Exactly solvable pieces for the SU(4) Heisenberg model on the dice lattice

SU(4) spins, each with four colours, sit on the infinite dice lattice (the dual of the tiling 3.6.3.6). Its 2D cell has three sites (A, B1, B2), and B1(1,0) is B1 shifted by (1,0) cells. Each cell's six bonds are equivalent, with J = 1: A–B1, A–B1(1,0), A–B1(0,1), A–B2, A–B2(−1,0), A–B2(0,−1).
H = Σ J Pᵢⱼ counts each bond once, and Pᵢⱼ swaps two sites' colours. Bound the ground-state energy per site, e.

Decimal bounds are rounded outwards (lower ones down, upper ones up). Gaps and percentages come from the printed numbers.

Let p be the mean of ⟨P⟩ over the bonds. There are 2 bonds per site, so e = 2p. An operator inequality on a small piece, averaged over its symmetry copies, constrains p in any state. Minimizing e under such constraints gives a lower bound. A piece's sites are numbered as listed. The sum C of all swaps within a set equals Σ (column − row) over the boxes of its Young diagram, which has at most four rows, and subsets' diagrams combine by the Littlewood–Richardson rule. Diagrams are given by row lengths, in the order of the C terms.

Single bonds allow −1 ≤ p ≤ 1, so e ≥ −2, with the optimum p = −1.

Stars.
(a) On the six-arm star {A, B1, B2, B1(1,0), B1(0,1), B2(−1,0), B2(0,−1)}, P₁₂+P₁₃+P₁₄+P₁₅+P₁₆+P₁₇ = C(1…7) − C(2…7) has minimum −3, at [2³,1] [2³] (C = −6, −3), [3,2,1,1] [3,2,1] (C = −3, 0) and [4,1³] [4,1,1] (C = 0, 3), and next −2. Its six bonds give 6p ≥ −3, which the last optimum's −6 violates.
By (a), e = (1/3)(6p) ≥ −1, now at p = −1/2.

Complete multipartite pieces gain nothing, as p = −1/2 still satisfies the one inequality kept for these pieces: 4p ≥ −4, from equal weights on the square {A, A(1,0), B2, B1(1,0)} (opposite corners first).

Trial states give upper bounds.
A group of n sites, antisymmetrized in n colours, has P = −1 inside. Between groups of n and m sites with s colours in common, ⟨P⟩ = s/(nm).
Colour {A, B2, B1(0,1)} with 1,2,3, {B1, A(0,−1), B2(0,−1)} with 1,3,4 and {A(0,1), B2(0,1), B1(0,2)} with 1,2,4, and repeat by (1,1) and (1,−2). Then p = (6 × (−1) + 12 × 2/9)/18 = −5/27, so e ≤ −10/27 < −0.3703.
Colour {A, B1(0,1), B2(−1,0), A(−1,1)} with 1,2,3,4, {B1, A(0,−1), B2(0,−1), B2(−1,−1)} with 1,2,3,4 and {B2, A(1,0), B1(1,0), B1(1,1)} with 1,2,3,4, and repeat by (2,0) and (0,2). Then p = (10 × (−1) + 14 × 1/4)/24 = −13/48, so e ≤ −13/24 < −0.5416.
Random colours have e = 1/2, and the second state gains 25/24 on that.

Each row keeps the pieces above it, except in the last column. Gaps run from the exact fractions above to the −13/24 of the second state, relative to that gain.
pieces added | inequalities kept for these pieces (the strongest for each left side) | e ≥ | gap | e ≥ from these and single bonds
single bonds | 2 | −2.0000 | 140% | −2.0000
stars | 1 | −1.0000 | 44% | −1.0000
complete multipartite pieces | 1 | −1.0000 | 44% | −2.0000

So −1.0000 ≤ e ≤ −0.5416.

With unweighted pieces alone, the bound depends on the number of colours as follows:
colours | inequalities that decide | e ≥
2 | 6p ≥ −1 (six-arm star) | −1/3
3 | 6p ≥ −2 (six-arm star) | −2/3
4 | 6p ≥ −3 (six-arm star) | −1
5 | 6p ≥ −4 (six-arm star) | −4/3
6 | 6p ≥ −5 (six-arm star) | −5/3
8 | p ≥ −1 (bond) | −2